A ground-state bootstrap for the ferromagnetic Ising chain in a tilted field

Each site n ∈ ℤ has a spin ½, with Pauli matrices Xₙ, Yₙ, Zₙ, and

H = Σₙ [−XₙXₙ₊₁ − Zₙ − 0.5 Xₙ].

Without a trial state, bound ⟨XₙXₙ₊₁⟩ and the energy per site, e, in every translation-invariant ground state.

Bounds are rounded outwards (lower ones down, upper ones up). Widths and percentages come from the printed bounds.

A ground state is stationary and no local operator A can lower its energy, so ⟨[H, A]⟩ = 0 and ⟨A†[H, A]⟩ ≥ 0. Here

[H, Xₙ] = 2i(−Yₙ),
[H, Yₙ] = 2i(Xₙ − 0.5Zₙ − Xₙ₋₁Zₙ − ZₙXₙ₊₁),
[H, Zₙ] = 2i(0.5Yₙ + Xₙ₋₁Yₙ + YₙXₙ₊₁).

A semidefinite program over locally translation-invariant density matrices on three spins gives only ⟨XₙXₙ₊₁⟩ ≥ −1. Each line adds one equation, or the real part of one inequality, rescaled and with its strings translated to the origin. It was picked for its gain and brevity, from up to 12 violated ones tried at that step. Its value at the previous optimum and the program's new bound follow. Any last steps that gained almost nothing are left out.
- A = 3Z₂ − iX₁Y₂: ⟨X₁ + Z₁ + 10X₁X₂ − 3X₁X₃⟩ ≥ 3 (was −13.00), and now ⟨XₙXₙ₊₁⟩ ≥ −0.016.
- A = Y₁Z₂ + Z₁Y₂ + iZ₁Z₂: ⟨X₁ + 2Z₁ + 4X₁X₂ + 4X₁X₃ − 4X₁X₂X₃⟩ ≥ 2 (was −3.04), and now ⟨XₙXₙ₊₁⟩ ≥ 0.111.
- A = Y₁: ⟨2X₁ − Z₁ − 2X₁Z₂ − 2Z₁X₂⟩ = 0 (was −0.99), and now ⟨XₙXₙ₊₁⟩ ≥ 0.148.
- A = 2X₂ + 2iY₂ − X₁Z₂: ⟨X₁ + 22Z₁ + 24X₁X₂ + 2X₁Z₂ + 4Y₁Y₂ − 8X₁X₃ + 4X₁Z₂X₃⟩ ≥ 24 (was 15.57), and now ⟨XₙXₙ₊₁⟩ ≥ 0.579.

Starting afresh from ⟨XₙXₙ₊₁⟩ ≤ 1:
- A = 3X₁ + iY₁: ⟨X₁ + 20Z₁ + 4X₁X₂⟩ ≥ 12 (was 4.00), and now ⟨XₙXₙ₊₁⟩ ≤ 0.873.
- A = Y₁X₂: ⟨2Z₁ − 2X₁X₂ + 2Y₁Y₂ + Z₁X₂ + 2X₁Z₂X₃⟩ = 0 (was −0.59), and now ⟨XₙXₙ₊₁⟩ ≤ 0.857.
- A = Y₁Z₂: ⟨2X₁Z₂ + Y₁Y₂ − Z₁Z₂ − 2X₁Z₂Z₃ + 2Y₁Y₂X₃⟩ = 0 (was 0.29), and now ⟨XₙXₙ₊₁⟩ ≤ 0.850.

Starting afresh from e ≤ 1.351:
- A = Z₂ − X₁X₂ − iX₁Y₂: ⟨10Z₁ + 10X₁X₂ + X₁Z₂ − 2Y₁Y₂ − 4Z₁Z₂ − 4X₁X₃ + 2X₁Z₂X₃⟩ ≥ 8 (was −19.65), and now e ≤ −0.495.
- A = 2X₁ + iY₁ + iY₁Z₂: ⟨3X₁ + 4Z₁ + 8X₁X₂ + 2X₁Z₂ + 4Z₁Z₂ + 4X₁X₂Z₃⟩ ≥ 8 (was 2.82), and now e ≤ −0.739.
- A = Y₁: ⟨2X₁ − Z₁ − 2X₁Z₂ − 2Z₁X₂⟩ = 0 (was −0.62), and now e ≤ −0.835.

The state may be averaged over complex conjugation and over the Pauli strings that commute with H, which settles many equations. With the remaining ones that fit the window (for single strings A within it), and the inequalities of all A on k adjacent spins, the bounds are as follows. Widths are those of e, relative to the estimate |e| ≈ 1.70228 from the trial state below.

spins | k | equations | ⟨XₙXₙ₊₁⟩ | e | width / |e| | time
3 | 2 | 6 | 0.820 to 0.840 | −1.704 to −1.665 | 2.3% | 0.08 s
4 | 3 | 28 | 0.83893 to 0.83917 | −1.70241 to −1.70228 | 0.0076% | 0.6 s
5 | 3 | 120 | 0.83901 to 0.83917 (unconverged) | −1.70242 to −1.70228 (unconverged) | 0.0082% | 3 s
6 | 3 | 496 | 0.83915 to 0.83917 | −1.70229 to −1.70228 | 0.00059% | 68 s

A matrix-product state of bond dimension 4 has ⟨XₙXₙ₊₁⟩ = 0.83916 and proves e ≤ −1.70228. On five spins:

conditions | ⟨XₙXₙ₊₁⟩
equations only | −0.791 to 0.83917
equations, k = 1 | 0.807 to 0.83917
equations, k = 2 | 0.8357 to 0.83917
equations, k = 3 | 0.83901 to 0.83917 (unconverged)
e ≤ −1.70228 only | 0.8360 to 0.8423
equations, k = 3, e ≤ −1.70228 | 0.83900 to 0.83917 (unconverged)

Without a trial state, the best bounds are 0.83915 ≤ ⟨XₙXₙ₊₁⟩ ≤ 0.83917 and −1.70229 ≤ e ≤ −1.70228. They come from the first table's row for six spins. The programs' certificates are not printed.